Chiral Rabi model with a Stark term: lowest level of a sector

A doublet (σz = ±1, σ₊ = σ₋† = |↑⟩⟨↓|) couples to untruncated oscillators a and b. In units of a's quantum,
H = a†a + 0.5b†b + 0.5σz − 0.25σz a†a + 0.2(aσ₊ + a†σ₋) + 0.2(b†σ₊ + bσ₋).
Enclose the lowest energy E among the states that H connects to |0,0,↓⟩ (no quanta in a, none in b).

Bounds and percentage ranges are rounded outwards (lower ends down, upper ends up). Gaps, misses and percentage errors come from the printed numbers.

aσ₊ annihilates |0,0,↓⟩, and b†σ₊ and a†σ₋ alternately generate |0,0,↓⟩, |0,1,↑⟩, |1,1,↓⟩, |1,2,↑⟩, |2,2,↓⟩, …. In this chain d(n) = ⟨n|H|n⟩ and β(n) = ⟨n−1|H|n⟩², counting sites from 0.
|j,j,↓⟩: d(2j) = j + 0.5j − 0.5 + 0.25j = 1.75j − 0.5, β(2j) = 0.04j.
|j,j+1,↑⟩: d(2j+1) = j + 0.5(j+1) + 0.5 − 0.25j = 1.25j + 1, β(2j+1) = 0.04(j+1).
Thus d = −0.5, 1, 1.25, 2.25, 3, 3.5, 4.75, 4.75, … and β = 0, 0.04, 0.04, 0.08, 0.08, 0.12, 0.12, 0.16, ….

For any weight q > 0, a link can lower the energy by at most qψ(n)² + (β/q)ψ(n−1)², by a completed square. So H ≥ diag R, with R(n) = d(n) − q(n) − β(n+1)/q(n+1) and q(0) = 0. The weights q(2j) = 1.25j and q(2j+1) = 1.25(j+1) give
R(2j) = 1.75j − 0.5 − 1.25j − 0.032 = 0.5j − 0.532,
R(2j+1) = 1.25j + 1 − 1.25(j+1) − 0.032 = −0.282.
So R = −0.532, −0.282, −0.032, −0.282, 0.468, … and E ≥ R(0) = −0.532.

Now keep sites 0 to 3 exact. For the tail, q(2j) = j and q(2j+1) = j+1 give
R(2j) = 1.75j − 0.5 − j − 0.04 = 0.75j − 0.54,
R(2j+1) = 1.25j + 1 − (j+1) − 0.04 = 0.25j − 0.04.
Beyond site 3, R(n) ≥ R(5) = 0.46 ≥ x = −0.5267, so there the pivots of H − x, eliminated inwards by p(n) = d(n) − x − β(n+1)/p(n+1), are at least q(n). From q(4) = 2, rounding down:
p(3): 2.7767 − 0.08/2 → 2.7367
p(2): 1.7767 − 0.08/2.7367 → 1.7474
p(1): 1.5267 − 0.04/1.7474 → 1.5038
p(0): 0.0267 − 0.04/1.5038 → 0.0001
All are positive, so E ≥ −0.5267. The state ψ = (100, −13, 2) has Σψ² = 10173 and Σdψ² = −5000 + 169 + 5 = −4826, and the links subtract 2(1300√0.04 + 26√0.04) ≥ 530.4, so ⟨H⟩ ≤ (−4826 − 530.4)/10173 ≤ −0.5265.

The coupling lowers the level by S = d(0) − E ≈ 0.0266. Each row is a separate certificate, whose pivots keep more digits than the worked ones.
last site kept | lower (pivots) | upper (chain cut there) | gap/S | time
1 | −0.52691 | −0.52620 | 0.027 | 3 ms
2 | −0.5266034 | −0.5265943 | 3.4e-4 | 3 ms
3 | −0.526600887 | −0.526600790 | 3.6e-6 | 3 ms

The bound −0.532 misses by 20% of S, of which 83% is ⟨R⟩ − R(0) and 17% the dropped squares. Uncertified, ⟨a†a⟩ ≈ 2.30e-4, ⟨b†b⟩ ≈ 0.0176 and ⟨σz⟩ ≈ −0.965.

Second-order perturbation theory about site 0 gives −0.5 − 0.04/1.5 ≈ −0.526666667, which is too low by 0.25% of S. Fourth order adds (0.04/1.5²)(0.04/1.5 − 0.04/1.75) ≈ 0.000067725, and the sum, −0.526598942, is too high by 0.0069% to 0.0074% of S.

With the couplings scaled by λ, new round weights, and the miss and S taken from each row's upper bound:
λ | bound from the least R | E | its miss/S
0.25 | −0.502000 | [−0.501667, −0.501666] | 20%
0.5 | −0.50800 | [−0.50667, −0.50666] | 20%
1.5 | −0.5720 | [−0.5597, −0.5596] | 21%
2 | −0.6280 | [−0.6057, −0.6056] | 21%
3 | −0.7880 | [−0.7358, −0.7357] | 22%